A Delsarte–Yudin test of 2 mutually unbiased bases in dimension 11 as a ground state of 1/r⁶ on ℂP¹⁰

N = 22 pure states of a system with 11 levels act as classical particles. Unit vectors x and y have the distance r = √(1 − |⟨x,y⟩|²). The energy E sums 1/r⁶ over all 231 pairs, and E₀ is its minimum. The candidate is 2 of the 12 mutually unbiased bases that are known to exist here.

Bounds are rounded outwards (lower ones down, upper ones up). Unlike other decimals, differences from a bound (also as percentages) use its printed value.

A vector is orthogonal to the 10 others of its basis, and has squared overlap 1/11 with the 11 in other bases.

With t = |⟨x,y⟩|², a pair has f(t) = 1/(1 − t)³. The zonal polynomials of ℂP¹⁰ are P₁ = (11t − 1)/10, P₂ = (78t² − 24t + 1)/55, P₃ = (455t³ − 273t² + 39t − 1)/220, … Decimals are calculated from unrounded values, and then rounded.
t | partners n | f | P₁ | P₂ | P₃
0 | 10 | 1 | −1/10 | 1/55 | −1/220
1/11 | 11 | 1331/1000 | 0 | −13/1331 | 42/14641
So E/N = ½ Σ n f = 24641/2000. The candidate's structure factors S_k = 1 + Σ n P_k are S₁ = 0, S₂ = 130/121, S₃ = 2625/2662, so it's a 1-design. Any configuration's S_k are sums of squares, and for h = Σ c_k P_k,
2E/N = 22c₀ − h(1) + Σ n (f − h) + Σ_(k≥1) c_k S_k.
A bound needs h ≤ f and c₁, c₂, … ≥ 0.

Interpolating f at its own 0, 1/11, 1/11 gives Newton coefficients 1, 3641/1000, 82643/10000, and h = 3331/2400 + (64203/13000) P₁ + (909073/156000) P₂. It proves E₀/N ≥ 9.190, and misses the candidate by (c₂S₂)/2 ≈ 3.13.

With S₁ = 0 the 21 partners have the mean t = 1/21, so Jensen's inequality suggests a tangent there. At t = 1/21, f = 9261/8000 and f′ = 583443/160000, so the tangent is h = 9261/7040 + (583443/176000) P₁. The slack f − h = (441/160000)(t − 1/21)²(2563 − 3486t + 1323t²)/(1 − t)³ is nonnegative on [0, 1). Hence E₀/N ≥ (22c₀ − h(1))/2 = (22 × 9261/7040 − 9261/2000)/2, and
12.155 ≤ E₀/N ≤ 12.321.

These bounds differ by 0.166, which is 6.2% of the 2.68 saved over random positions. Of the slack, 48.4% comes from t = 0 and 51.6% from t = 1/11. The candidate is not a ground state: numerical descent reaches a verified E/N ≤ 12.156, which is below the candidate's E/N by 0.165, or 99% of the gap. So 12.155 ≤ E₀/N ≤ 12.156.